The 4pσ level of NaHe¹²⁺ at R = 0.5 bohr

An electron in ℝ³ has H = −½Δ − 11/r_A − 2/r_B in atomic units, with A and B fixed 0.5 apart. In ξ = (r_A+r_B)/0.5 and η = (r_B−r_A)/0.5, 4pσ has axial angular momentum m = 0, 2 nodes in ξ and one node in η. We enclose the 4pσ eigenvalue E.

Bounds are rounded outwards (lower ones down, upper ones up). Gaps and percentages come from the printed numbers, unless stated otherwise.

At R = 0 the level is the 4p state of charge 13, at −169/32. 3sσ and 4pσ never cross, so at large R they end at −121/18 (n = 3 on A) and −121/32 (n = 4 on A), 4pσ with parabolic numbers n₁ = 2, n₂ = 1.

With E = −8p², 2r_Ar_B(H−E) splits into
X = −∂(ξ²−1)∂ + p²(ξ²−1) − 6.5ξ on ξ > 1 and Y = −∂(1−η²)∂ + p²(1−η²) − 4.5η on |η| < 1.
Let α be X's third eigenvalue, and β Y's second. Both grow with p, and they cancel at the p of 4pσ. So any p and λ with α ≥ λ ≥ −β prove E ≥ −8p², and the reverse inequalities prove the reverse.

For a lower bound take p = 0.812 and λ = −3.05, and put ν = 6.5/2p = 1625/406 and x = 1.624(ξ−1). Expand in Laguerre functions, f = e^(−x/2) Σ cₖLₖ(x). X is the diagonal 3.248(k+1/2) − ν(ν−1) − 6.5, plus D†D with D = x d/dx + x/2 − 1219/406. D†D is a sum of squares that link neighbouring k. Dropping the squares that reach k ≥ 5 can only lower X + 3.05. It leaves a diagonal tail ≥ 2.39 and this form, exact in the proof and rounded here:
−13.84c₀² − 10.60c₁² − 7.347c₂² − 4.099c₃² − 0.8512c₄² + (3.002c₀ + c₁)² + (2.002c₁ + 2c₂)² + (1.002c₂ + 3c₃)² + (0.002463c₃ + 4c₄)².
Gaussian elimination, here and below on the exact form, gives the pivots −4.83 (c₀), −3.72 (c₁), 1.97 (c₂), 0.313 (c₃), 15.1 (c₄). Each negative one counts an eigenvalue under λ, and with 2 negative pivots, α ≥ −3.05.

On series Σ (2l+1)uₗPₗ(η) of Legendre polynomials, Y − 3.05 has the form Σ [(2l+1)(l²+l−7.55)uₗ² + 4.5(l+1)(uₗ−uₗ₊₁)² + 0.659344(l+1)(l+2)(uₗ−uₗ₊₂)²/(2l+3)]. Dropping the squares that reach l ≥ 5 leaves a tail ≥ 22.45 and this symmetric 5×5 band matrix:
l | diagonal | to l+1 | to l+2 | pivot
0 | −2.610 | −4.5 | −0.4396 | −2.61
1 | −2.359 | −9 | −0.7912 | 5.40
2 | 16.32 | −13.5 | −1.130 | 3.81
3 | 63.44 | −18 | – | 6.55
4 | 131.2 | – | – | 54.4
With one negative pivot, β ≥ 3.05 and E ≥ −8(0.812)² ≥ −5.275.

For an upper bound keep every square, but set the coefficients with k ≥ 5 or l ≥ 5 to zero, which can only raise α and β. At p = 0.807, λ = −3.1 and ν = 3250/807, X + 3.1 gives
−13.98c₀² − 10.75c₁² − 7.522c₂² − 4.294c₃² − 1.066c₄² + (3.027c₀ + c₁)² + (2.027c₁ + 2c₂)² + (1.027c₂ + 3c₃)² + (0.02726c₃ + 4c₄)² + (−0.9727c₄)²,
with pivots −4.81 (c₀), −3.74 (c₁), 1.93 (c₂), −0.203 (c₃), 15.9 (c₄), so α < −3.1. Y − 3.1 gives Σ [(2l+1)(l²+l−7.6)uₗ² + 4.5(l+1)(uₗ−uₗ₊₁)² + 0.651249(l+1)(l+2)(uₗ−uₗ₊₂)²/(2l+3)]:
l | diagonal | to l+1 | to l+2 | pivot
0 | −2.666 | −4.5 | −0.4342 | −2.67
1 | −2.519 | −9 | −0.7815 | 5.08
2 | 16.05 | −13.5 | −1.116 | 2.66
3 | 64.53 | −18 | – | −17.6
4 | 155.0 | – | – | 188
With 2 negative pivots, β < 3.1 and E < −5.209.

Keeping N Laguerre and L Legendre terms, and tuning p, gives these bounds on E. The spreads are the distances between the two bounds on α, and on β, at the true p.
N | L | α spread | β spread | lower | upper | gap/(−E) | time
0 | 0 | – | – | −13.3 | none | – | 6 ms
4 | 3 | 1 | 1 | −5.71 | −5.16 | 10% | 9 ms
5 | 5 | 2×10⁻⁶ | 0.006 | −5.2485 | −5.2455 | 0.057% | 8 ms
5 | 7 | 2×10⁻⁶ | 2×10⁻⁶ | −5.2456453 | −5.2456435 | 3.4×10⁻⁵% | 7 ms
6 | 9 | 2×10⁻⁷ | 7×10⁻¹¹ | −5.245644328 | −5.245644228 | 1.9×10⁻⁶% | 10 ms
The first row, with no squares, solves 10p + 3.25/p − 10.5625/p² = 9. With long cuts but one whole group of squares omitted, the bound is −8.66 without 4.5(1−η) (65% too low), −8.30 without D†D (58% too low) and −5.49 without p²(1−η²) (4.7% too low).

Uncertified, the eigenfunctions of X and Y for 4pσ have ⟨ξ⟩ = 3.009, ⟨ξ²⟩ = 15.77, ⟨η⟩ = −0.062 and ⟨η²⟩ = 0.344. So ⟨1/r_A⟩ = 4(3.009 − 0.062)/(15.77 − 0.344) = 0.764, ⟨1/r_B⟩ = 4(3.009 + 0.062)/(15.77 − 0.344) = 0.796. Their unrounded values give ⟨−½Δ⟩ = 4.75 and, by the virial theorem, dE/dR = 0.99.

Stretching NaHe¹²⁺ in 4pσ, cuts that reach a gap of 0.01% before rounding give:
R | p | N | L | E
0.25 | 0.41 | 8 | 5 | [−5.4423, −5.4421]
0.5 | 0.81 | 5 | 6 | [−5.2458, −5.2456]
0.8 | 1.3 | 5 | 7 | [−4.9889, −4.9888]
1.2 | 1.9 | 5 | 8 | [−4.7631, −4.7629]
2 | 3.0 | 5 | 9 | [−4.4990, −4.4987]
4 | 5.8 | 5 | 12 | [−4.2063, −4.2061]
At R = 0.25 the level is below both its limits, so neither −169/32 nor −121/32 bounds it from below.